Quantum free energy of a well with a radial quartic term at T = 1/2

With ħ and Boltzmann's constant 1, H = (p_x² + p_y²)/2 + V on the whole plane, and V = −x² + (9/2)y² + (1/4)(x² + y²)². Bound F = −T ln Z, where Z = tr e^(−H/T).

Bounds are rounded outwards (lower ones down, upper ones up), and the gaps between them come from the printed numbers, unless stated otherwise.

Expanded, V = (1/4)x⁴ + (1/2)x²y² + (1/4)y⁴ − x² + (9/2)y².

Take a Gaussian state centred at 0 with covariances [17/20, 0; 0, 3/20] in position and [7/12, 0; 0, 5/3] in momentum. By Wick, ⟨x⁴⟩ = 867/400, ⟨x²y²⟩ = 51/400, ⟨y⁴⟩ = 27/400, ⟨x²⟩ = 17/20 and ⟨y²⟩ = 3/20, so ⟨H⟩ = 9/8 + 867/1600 + 51/800 + 27/1600 − 17/20 + 27/40 = 629/400. The covariances' product has eigenvalues (n + ½)² = 1/4, 119/240, and those Bose occupations give the entropy S = Σ[(n + 1)ln(n + 1) − n ln n] ≈ 0.5481. Any state has ⟨H⟩ − TS ≥ F (Gibbs–Bogoliubov), so F ≤ 1.2985.

Oscillator states |n,m⟩ of frequencies 4/5 and 16/5 have ⟨H⟩ ≈ 0.58594n² + 0.19531nm + 0.036621m² − 0.16641n + 3.1405m + 1.4382, whose lowest values are 1.438, 1.858, 3.449, 4.615, 5.230, 6.212. By Peierls's inequality their Boltzmann factors sum to at most Z, so all those with n, m ≤ 17 together give F ≤ 1.2517.

From below, V = (1/8)x² + (45/8)y² − 81/64 + P with P = (1/4)(x² + y² − 9/4)² ≥ 0. Dropping P lowers every level, and leaves a harmonic well with floor −81/64 and ω² = 1/4, 45/4. The floor plus Σ T ln(2 sinh(ω/2T)), about −1.26563 + 0.02066 + 1.67644, gives F ≥ 0.4314.

Golden–Thompson, tr e^(A+B) ≤ tr e^A e^B, puts F above its classical value: Z ≤ (T/2π) ∫e^(−V/T). The first factor is 0.07958, and interval arithmetic puts the integral at most 7.9882, so F ≥ 0.2265.

Jensen's inequality for paths about their centroid (Feynman–Hibbs) smears V with variance 1/(12T) = 1/6 into (1/4)x⁴ + (1/2)x²y² + (1/4)y⁴ − (2/3)x² + (29/6)y² + 23/36. The same formula then bounds Z from below, with an integral of at least 0.8737, so F ≤ 1.3331.

Another split, picked for its gap in a larger basis, is V = (3/2)x² + 7y² − 25/4 + P with P = (1/4)(x² + y² − 5)². Now keep P, and let Π project on the harmonic well's states of few quanta. The levels of ΠHΠ bound F from above. Replacing P by the smaller PΠ(ΠPΠ)⁻¹ΠP (Bazley–Fox) bounds it from below, and changes only finitely many harmonic levels, so the rest sum exactly. Gaps are relative to the estimated mean energy above V's minimum, Δ ≈ 2.49.
quanta | states | F ≥ | F ≤ | gap/Δ | time
1 | 3 | −0.308 | 1.639 | 78% | <0.01 s
2 | 6 | 0.724 | 1.310 | 24% | <0.01 s
4 | 15 | 1.101 | 1.123 | 0.88% | <0.01 s
6 | 28 | 1.1067 | 1.1104 | 0.15% | <0.01 s
8 | 45 | 1.10748 | 1.10789 | 0.016% | <0.01 s
12 | 91 | 1.1075463 | 1.1075525 | 0.00025% | 0.02 s
16 | 153 | 1.1075473 | 1.1075476 | 1.2×10⁻⁵% | 0.05 s
With 28 states the first levels lie in [1.309, 1.311], [1.708, 1.715], [2.88, 2.90], [4.14, 4.18], [4.538, 4.541], [5.050, 5.058]. With the first split, 45 states would leave an unrounded gap of 2.2% of Δ. That split's harmonic bound beats the first row's lower bound.

These are the bounds on F over a range of temperatures, with each simple method's parameters chosen anew.
T | harmonic: F ≥ | classical: F ≥ | 153 states | Gaussian: F ≤ | Peierls: F ≤ | Hibbs: F ≤
1 | −0.227 | 0.077 | [0.603, 0.604] | 0.858 | 0.768 | 0.646
1/2 | 0.431 | 0.226 | [1.107, 1.108] | 1.299 | 1.252 | 1.334
1/4 | 0.647 | −0.026 | [1.263, 1.264] | 1.404 | 1.394 | 2.137
1/8 | 0.710 | −0.335 | [1.304, 1.305] | 1.421 | 1.418 | 3.887